CN¹²⁺ at a bond length of 0.6: bounding the mean inverse distance from the nucleus of charge 7 from both sides by a moment bootstrap

An electron moves around two fixed nuclei on the z axis: A, of charge 7, at z = −0.3, and B, of charge 6, at z = 0.3. Its distances are a from A and b from B. E is the ground-state energy. In atomic units, without the constant Coulomb energy between A and B,
  H = −∇²/2 + V, with V = −7/a − 6/b.
Take it as known from a trial state that E ≤ −35.1946. The trial state's other means are not bounds, however. The task is to bound the mean inverse distance from the nucleus of charge 7 in the exact state, without a basis set.

The configurations are |a − b| ≤ 0.6 ≤ a + b. Let c = (a² + b² − 0.36)/(2ab), the cosine of the angle between the directions to A and B. The lowest state is unique and has no nodes, so it is a function of a and b. With Δ = ∇²,
  |∇a|² = 1, |∇b|² = 1, ∇a·∇b = c, Δa = 2/a, Δb = 2/b.
The quantity to bound is the mean of O = 1/a. In the trial state, which comes from a large variational calculation, this mean is about 6.3 (computed).

Let ψ be the lowest state, ⟨X⟩ the mean of X with weight |ψ|², and g = ∇ ln ψ. For any function f, ⟨f(H − E)⟩ = 0, which after integrating by parts reads
  ⟨f|g|²/2 + f(V − E) − Δf/4⟩ = 0.
For any vector field Y, integrating by parts gives
  ⟨Y·g + div Y/2⟩ = 0,
where div(h∇v) = ∇h·∇v + hΔv. Here Y and ∇f must stay bounded near the charges, have no jumps, and grow at most like a power, so that no boundary term is left. The bootstrap keeps a few of these identities, forgets that they come from a wave function, and allows any probability distribution of the configuration and of g that satisfies them. The bound is the most extreme mean of any allowed distribution. An identity that this distribution already satisfies can't improve it alone. One that it violates may not either, if other distributions tie with it. To prove a bound, add the identities with multipliers, so that f and Y become sums. Completing the square in g gives
  ⟨f(V − E) − Δf/4 + div Y/2 − |Y|²/(2f)⟩ ≤ 0, provided that f ≥ 0.
As f ≥ 0, this stays true with E raised to −35.1946. Call the function in these brackets U. Then if O + U ≥ C everywhere, ⟨O⟩ ≥ C, and if O − U ≤ C everywhere, ⟨O⟩ ≤ C. “Proved” means that this was verified rigorously for all configurations by Bernstein subdivision. Proved bounds are rounded outwards. Limits are for ε → 0⁺, and a vanishing probability can still add to a mean that is large there. The distributions are rounded, so they meet even the kept identities only to within about 3% of their terms.

Each round scans a list of 27 simple identities for single additions, taking each f with its matching Y. It also looks for groups, by adding all the identities up to some degree and, if they gain, dropping the least useful in turn. It sets aside additions that gain too little, are numerically doubtful, or would bring more than 6 new identities or 14 in all. Of the rest it keeps the one with the largest estimate of ln(old gap/new gap)/(n + 1), even if another has a better bound. Here n is the number of identities added, and the gap is to the trial state's mean of O. Any other additions shown are picked afterwards, and only if their bounds are worse and don't nearly tie. The tests on the distributions also come afterwards, and play no part in the choice.

First the lower bound. Start with (1), (2) and (3):
  (1) f = 1: ⟨|g|²⟩/2 − 7⟨1/a⟩ − 6⟨1/b⟩ − E = 0.
  (2) Y = ∇a: ⟨∇a·g⟩ + ⟨1/a⟩ = 0.
  (3) Y = ∇b: ⟨∇b·g⟩ + ⟨1/b⟩ = 0.
With f = 0.14 and Y = 0.003∇a + 0.86∇b, ⟨O⟩ ≥ 2.2 is proved.
The allowed distribution with the smallest ⟨O⟩ is about this one (computed), which no wave function has:
  probability 0.845 at a = 0.7, b = 0.3 (on the side of B), with g = −0.021∇a − 6.14∇b
  probability 0.094 at a = 0.1, b = 0.5 (between A and B, on the side of A), with g = −0.021∇a − 6.14∇b
  probability 0.061 at a = 0.2, b = 0.8 (on the axis, on the side of A), with g = −0.021∇a − 6.14∇b
  probability 2.9ε at a = 0.6 + ε, b = ε (at B), with g = −0.021∇a − 6.14∇b

Round 1. Some of the candidate identities, tested on this distribution with E = −35.1946:
  (4) f = a: ⟨a|g|²⟩/2 − ⟨1/a⟩/2 − 7 − 6⟨a/b⟩ − E⟨a⟩ = 0.
    Here the left side is 11.6 − 1.2 − 7.0 − 22.5 + 21.6 ≈ 2.5.
  (5) Y = a∇a: ⟨a∇a·g⟩ + 3/2 = 0.
    Here the left side is −1.93 + 1.50 ≈ −0.43.
  (6) Y = a∇b: ⟨a∇b·g⟩ + ⟨a/b⟩ + ⟨c⟩/2 = 0.
    Here the left side is −3.77 + 3.75 + 0.20 ≈ 0.18.
  (7) Y = b∇a: ⟨b∇a·g⟩ + ⟨b/a⟩ + ⟨c⟩/2 = 0.
    Here the left side is −0.83 + 1.08 + 0.20 ≈ 0.45.
  (8) Y = b∇b: ⟨b∇b·g⟩ + 3/2 = 0.
    Here the left side is −2.15 + 1.50 ≈ −0.65.
  (9) f = b³: ⟨b³|g|²⟩/2 − 3⟨b⟩ − 7⟨b³/a⟩ − 6⟨b²⟩ − E⟨b³⟩ = 0.
    Here the left side is 1.24 − 1.05 − 2.14 − 0.83 + 2.32 ≈ −0.46.
  (10) Y = b³∇a: ⟨b³∇a·g⟩ + ⟨b³/a⟩ + 3⟨b²c⟩/2 = 0.
    Here the left side is −0.194 + 0.306 + 0.083 ≈ 0.195.
  (11) Y = b³∇b: ⟨b³∇b·g⟩ + 5⟨b²⟩/2 = 0.
    Here the left side is −0.405 + 0.346 ≈ −0.059.
  (12) f = b: ⟨b|g|²⟩/2 − ⟨1/b⟩/2 − 6 − 7⟨b/a⟩ − E⟨b⟩ = 0.
    Here the left side is 6.6 − 3.0 − 6.0 − 7.5 + 12.3 ≈ 2.4.
  (13) f = ab: ⟨ab|g|²⟩/2 − ⟨a/b⟩/2 − ⟨b/a⟩/2 − 6⟨a⟩ − 7⟨b⟩ − ⟨c⟩/2 − E⟨ab⟩ = 0.
    Here the left side is 3.63 − 1.87 − 0.54 − 3.68 − 2.45 − 0.20 + 6.75 ≈ 1.64.
  (14) Y = ab∇a: ⟨ab∇a·g⟩ + 3⟨b⟩/2 + ⟨ac⟩/2 = 0.
    Here the left side is −0.606 + 0.524 + 0.156 ≈ 0.074.
  (15) Y = ab∇b: ⟨ab∇b·g⟩ + 3⟨a⟩/2 + ⟨bc⟩/2 = 0.
    Here the left side is −1.18 + 0.92 + 0.07 ≈ −0.19.
Adding identities to those kept so far would give (computed):
  (4), (5) and (6): ⟨O⟩ ≥ 3.2
  (9), (10) and (11): ⟨O⟩ ≥ 2.6
  (4), (6), (7) and (8): ⟨O⟩ ≥ 3.9
  (7), (8) and (12): no gain (meaning under about 1% of what is left to gain)
  (13), (14) and (15): no gain
Keep (4), (6), (7) and (8). Leaving one of them out would give, for example (computed):
  (4), (6) and (7) alone: ⟨O⟩ ≥ 3.3
  (4), (7) and (8) alone: ⟨O⟩ ≥ 2.9
With f = 0.295 + 0.53a and Y = (0.55 + 2.2b)∇a + (1.4 + 4a − 2b)∇b, ⟨O⟩ ≥ 3.8 is proved.
The allowed distribution with the smallest ⟨O⟩ is about this one (computed), which no wave function has:
  probability 0.38 at a = 0.244, b = 0.694 (on the side of A), with g = −4.89∇a − 2.33∇b
  probability 0.26 at a = 0.768, b = 0.168 (on the axis, on the side of B), with g = −1.3∇a − 5.89∇b
  probability 0.21 at a = 0.125, b = 0.475 (between A and B, on the side of A), with g = −4.42∇a − 2.63∇b
  probability 0.15 at a = 0.5, b = 0.1 (between A and B, on the side of B), with g = −1.4∇a − 5.71∇b

Round 2. Some of the candidate identities, tested on this distribution with E = −35.1946:
  (12) as above.
    Here the left side is 6.9 − 2.0 − 6.0 − 13.8 + 14.9 ≈ 0.0.
  (16) f = b²: ⟨b²|g|²⟩/2 − 3/2 − 7⟨b²/a⟩ − 6⟨b⟩ − E⟨b²⟩ = 0.
    Here the left side is 4.08 − 1.50 − 7.99 − 2.53 + 8.42 ≈ 0.48.
  (14) as above.
    Here the left side is −0.626 + 0.633 + 0.074 ≈ 0.081.
  (15) as above.
    Here the left side is −0.569 + 0.590 + 0.035 ≈ 0.056.
  (17) Y = a²∇a: ⟨a²∇a·g⟩ + 2⟨a⟩ = 0.
    Here the left side is −1.09 + 0.79 ≈ −0.30.
  (18) Y = a²∇b: ⟨a²∇b·g⟩ + ⟨a²/b⟩ + ⟨ac⟩ = 0.
    Here the left side is −1.37 + 1.33 + 0.15 ≈ 0.11.
  (13) as above.
    Here the left side is 2.29 − 1.06 − 0.98 − 2.36 − 2.96 − 0.05 + 4.15 ≈ −0.97.
  (5) as above.
    Here the left side is −1.73 + 1.50 ≈ −0.23.
Adding identities to those kept so far would give (computed):
  (12), (14), (15), (16), (17) and (18): ⟨O⟩ ≥ 5.13
  (13), (14) and (15): ⟨O⟩ ≥ 3.96
  (12): no gain
  (5): ⟨O⟩ ≥ 3.95
Keep (12), (14), (15), (16), (17) and (18). Leaving one of them out would give, for example (computed):
  (12), (14), (15), (16) and (18) alone: ⟨O⟩ ≥ 4.25
  (12), (14), (15), (16) and (17) alone: ⟨O⟩ ≥ 4.95
With f = 0.529 + 1.94a − b + 0.2b² and Y = (4.14 − 6.75b − 5a² + 20ab)∇a + (−0.69 + 15a + 0.8b + 5a² − 20ab)∇b, ⟨O⟩ ≥ 5.08 is proved.
One more round was tried, but did not end in a better proved bound.

Now the upper bound. Start with (1), (2) and (3).
With f = 0.1 and Y = 1.7∇a + 0.6∇b, ⟨O⟩ ≤ 23 is proved.
The allowed distribution with the largest ⟨O⟩ is about this one (computed), which no wave function has:
  probability 1 at a = 0.2, b = 0.8 (on the axis, on the side of A), with g = −17∇a − 6∇b
  probability 22ε at a = 0.6 + ε, b = ε (at B), with g = −17∇a − 6∇b
  probability 18ε at a = ε, b = 0.6 + ε (at A), with g = −17∇a − 6∇b

Round 1. Some of the candidate identities, tested on this distribution with E = −35.1946:
  (4) as above.
    Here the left side is 52.9 − 11.5 − 7.0 − 80.7 + 7.0 ≈ −39.3.
  (5) as above.
    Here the left side is −4.60 + 1.50 ≈ −3.10.
  (6) as above.
    Here the left side is −4.6 + 13.5 + 0.5 ≈ 9.4.
  (12) as above.
    Here the left side is 212 − 12 − 6 − 104 + 28 ≈ 118.
  (7) as above.
    Here the left side is −18.4 + 14.8 + 0.5 ≈ −3.1.
  (8) as above.
    Here the left side is −18.4 + 1.5 ≈ −16.9.
  (19) f = a²: ⟨a²|g|²⟩/2 − 3/2 − 6⟨a²/b⟩ − 7⟨a⟩ − E⟨a²⟩ = 0.
    Here the left side is 10.6 − 1.5 − 47.8 − 1.4 + 1.4 ≈ −38.7.
  (17) as above.
    Here the left side is −0.920 + 0.400 ≈ −0.520.
  (18) as above.
    Here the left side is −0.92 + 7.97 + 0.20 ≈ 7.25.
  (16) as above.
    Here the left side is 169 − 2 − 68 − 5 + 23 ≈ 117.
  (20) Y = b²∇a: ⟨b²∇a·g⟩ + ⟨b²/a⟩ + ⟨bc⟩ = 0.
    Here the left side is −14.7 + 9.7 + 0.8 ≈ −4.2.
  (21) Y = b²∇b: ⟨b²∇b·g⟩ + 2⟨b⟩ = 0.
    Here the left side is −14.7 + 1.6 ≈ −13.1.
Adding identities to those kept so far would give (computed):
  (4), (5) and (6): ⟨O⟩ ≤ 10.5
  (7), (8) and (12): ⟨O⟩ ≤ 8.8
  (17), (18) and (19): ⟨O⟩ ≤ 8.9
  (16), (20) and (21): ⟨O⟩ ≤ 10.9
  (5), (7) and (12): ⟨O⟩ ≤ 8.0
Keep (5), (7) and (12). Leaving one of them out would give, for example (computed):
  (5) and (12) alone: ⟨O⟩ ≤ 19.2
  (7) and (12) alone: ⟨O⟩ ≤ 10.8
With f = 0.01 + 0.835b and Y = (0.2 − 0.3a + 7.3b)∇a + 0.57∇b, ⟨O⟩ ≤ 8.07 is proved.

Round 2. Adding identities to those kept so far would give (computed):
  (6): ⟨O⟩ ≤ 7.80
  (4) and (6): ⟨O⟩ ≤ 7.26
  (16), (20) and (21): ⟨O⟩ ≤ 7.62
  (4) and (8): ⟨O⟩ ≤ 7.23
Keep (4) and (8). Leaving one of them out would give, for example (computed):
  (4) alone: ⟨O⟩ ≤ 7.52
  (8) alone: ⟨O⟩ ≤ 7.83
With f = 0.4583 − 0.7a + 0.813b and Y = (3.1 − 5.46a + 7b)∇a + (1.06 − 0.6b)∇b, ⟨O⟩ ≤ 7.26 is proved.
The allowed distribution with the largest ⟨O⟩ is about this one (computed), which no wave function has:
  probability 0.845 at a = 0.121, b = 0.611 (on the side of A), with g = −7.72∇a − 0.8∇b
  probability 0.1 at a = 0.53, b = 0.07 (between A and B, on the side of B), with g = −4.83∇a − 7.06∇b
  probability 0.055 at a = 0.87, b = 0.27 (on the axis, on the side of B), with g = −3.5∇a − 13.1∇b
  probability 0.0095ε at a = 1/ε + 0.6, b = 1/ε (far away, on the axis, on the side of B), with g = −13.6∇a + 5.31∇b

Round 3. Some of the candidate identities, tested on this distribution with E = −35.1946:
  (19) as above.
    Here the left side tends to +∞.
  (17) as above.
    Here the left side tends to −∞.
  (18) as above.
    Here the left side tends to −∞.
  (16) as above.
    Here the left side tends to +∞.
  (20) as above.
    Here the left side tends to −∞.
  (21) as above.
    Here the left side tends to −∞.
  (13) as above.
    Here the left side tends to +∞.
  (14) as above.
    Here the left side tends to −∞.
  (15) as above.
    Here the left side tends to −∞.
  (6) as above.
    Here the left side is −1.22 + 1.10 + 0.06 ≈ −0.06.
Adding identities to those kept so far would give (computed):
  (17), (18) and (19): ⟨O⟩ ≤ 6.73
  (16), (20) and (21): ⟨O⟩ ≤ 7.14
  (13), (14) and (15): ⟨O⟩ ≤ 7.21
  (6): no gain
Keep (17), (18) and (19). Leaving one of them out would give, for example (computed):
  (17) and (19) alone: ⟨O⟩ ≤ 6.74
  (18) and (19) alone: ⟨O⟩ ≤ 6.96
With f = 1.084 − 3a + 0.53b + 2.1a² and Y = (6.36 − 19.7a + 5b + 15a²)∇a + (1.03 − 0.5b − 0.9a²)∇b, ⟨O⟩ ≤ 6.76 is proved.
The allowed distribution with the largest ⟨O⟩ is about this one (computed), which no wave function has:
  probability 0.616 at a = 0.197, b = 0.546 (on the side of A), with g = −6.7∇a − 0.84∇b
  probability 0.17 at a = 0.054, b = 0.654 (on the axis, on the side of A), with g = −6.75∇a − 0.55∇b
  probability 0.14 at a = 0.48, b = 0.81 (on the side of A), with g = −7.92∇a − 0.75∇b
  probability 0.045 at a = 0.28, b = 0.32 (between A and B, on the side of A), with g = −6.26∇a − 1.4∇b
  probability 0.026 at a = 0.53, b = 0.07 (between A and B, on the side of B), with g = −3.99∇a − 6.13∇b
  probability 0.003 at a = 0.75, b = 0.15 (on the axis, on the side of B), with g = −8.15∇a − 4.74∇b

Round 4. Some of the candidate identities, tested on this distribution with E = −35.1946:
  (14) as above.
    Here the left side is −0.962 + 0.866 + 0.009 ≈ −0.087.
  (6) as above.
    Here the left side is −0.490 + 0.570 + 0.065 ≈ 0.145.
Adding identities to those kept so far would give (computed):
  (14): ⟨O⟩ ≤ 6.67
  (6): ⟨O⟩ ≤ 6.59
Keep (6). With f = 1.2238 − 3a + 0.497b + 1.78a² and Y = (7.77 − 20a + 4b + 12a²)∇a + (0.746 + 1.7a − 0.3b − 2.4a²)∇b, ⟨O⟩ ≤ 6.61 is proved.

Together, 5.08 ≤ ⟨O⟩ ≤ 6.61.